Lowest level of a decomino with free and hard walls

· · A B C D
E F G H I ·
J · · · · ·

In the union of these 10 unit squares, a particle has the energy ∫|∇ψ|² + ∮αψ², so that ∂ψ/∂n + αψ = 0 on the boundary. Here α = ∞ (hard, ψ = 0) along the left of A; and α = 0 (free, or Neumann) on every other wall. Bound the lowest eigenvalue λ, in the continuum. How does λ respond to a change of one wall?

Bounds are rounded outwards (lower ones down, upper ones up). Gaps come from the printed bounds.

Along a straight run of squares, the energy per unit probability is at least the lowest level of an interval with the same length and end coefficients.

direction | runs | length | α at the ends | level ≥
along x | ABCD | 4 | 0, ∞ | 0.1542
along x | EFGHI | 5 | 0, 0 | 0
along x | J | 1 | 0, 0 | 0
along y | AG, BH, CI, EJ | 2 | 0, 0 | 0
along y | D, F | 1 | 0, 0 | 0

No square's two runs are cheaper than E's, so slicing gives only λ ≥ 0.

From above, try a piecewise bilinear ψ with these corner values:

 ·  ·  0  7 13 17 18
 5  5  0  8 13 16 18
 6  5  5  8 13 15  ·
 6  6  ·  ·  ·  ·  ·

Summed over A to J, ∫|∇ψ|² = (340 + 184 + 76 + 16 + 4 + 100 + 244 + 150 + 40 + 4)/6 = 193 and ∫ψ² = (676 + 3874 + 7870 + 10720 + 994 + 550 + 1108 + 4044 + 7330 + 1192)/36 = 2131/2. So λ ≤ 386/2131 ≤ 0.1812.

Hersch's method gives each shared edge its own number p, and adds p∫ψ² over that edge to the energy on one side and −p∫ψ² on the other, which changes nothing in total. Each square then separates into intervals with these Robin coefficients at their ends (α at walls), and λ is at least the lowest square's level. The table gives each interval's two coefficients and its ground state, with rounded constants and coordinates measured within the square, and adds up the exact levels, each rounded down.

square | x ends: ground state | y ends: ground state | level ≥
A | (∞, −0.47): sin(1.20x) | (−0.94, 0): cosh(1.15(1−y)) | 1.4316 − 1.3217 = 0.1099
B | (0.47, −0.18): cos(0.433x − 0.83) | (−0.09, 0): cosh(0.305(1−y)) | 0.1870 − 0.0928 = 0.0942
C | (0.18, −0.1): cos(0.246x − 0.63) | (0.04, 0): cos(0.199(1−y)) | 0.0603 + 0.0394 = 0.0997
D | (0.1, 0): cos(0.311(1−x)) | (0, 0): 1 | 0.0967
E | (0, 0.21): cos(0.443x) | (−0.1, 0): cosh(0.322(1−y)) | 0.1960 − 0.1035 = 0.0925
F | (−0.21, 0.4): cos(0.316x + 0.59) | (0, 0): 1 | 0.0996
G | (−0.4, −0.17): cosh(0.784(1−x) − 0.22) | (0, 0.94): cos(0.841y) | −0.6142 + 0.7072 = 0.0930
H | (0.17, −0.14): sin(0.0783x + 0.43) | (0, 0.09): cos(0.296y) | 0.0061 + 0.0873 = 0.0934
I | (0.14, 0): cos(0.366(1−x)) | (0, −0.04): cosh(0.201y) | 0.1337 − 0.0406 = 0.0931
J | (0, 0): 1 | (0, 0.1): cos(0.311y) | 0.0967

Hence λ ≥ 0.0925, set by E. Subdividing tightens this. Each row below uses the optimal p on its grid for the lower bound, and Rayleigh–Ritz with piecewise biquadratic functions for the upper one. Graded parts grow as 1:3:5:… from both ends.

parts per side | numbers p | functions | lower | upper | gap/upper | time
1 | 11 | 56 | 0.0959 | 0.1575 | 39% | 9 ms
2 equal | 62 | 192 | 0.1109 | 0.1507 | 26% | 20 ms
4 graded | 284 | 704 | 0.1255 | 0.1435 | 13% | 0.1 s
8 graded | 1208 | 2688 | 0.1329 | 0.1406 | 5.5% | 0.1 s
16 graded | 4976 | 10496 | 0.1362 | 0.1394 | 2.3% | 0.6 s

With a single wall changed, the same two methods give these enclosures of λ, for six of the ten walls.

wall | α | lower | upper
bottom of D | 0 → ∞ | 0.1879 | 0.1944
right of D | 0 → ∞ | 0.1821 | 0.1884
right of J | 0 → ∞ | 0.1685 | 0.1703
bottom of FGHI | 0 → ∞ | 0.4788 | 0.4794
left of EJ | 0 → ∞ | 0.1688 | 0.1703
bottom of J | 0 → ∞ | 0.1649 | 0.1669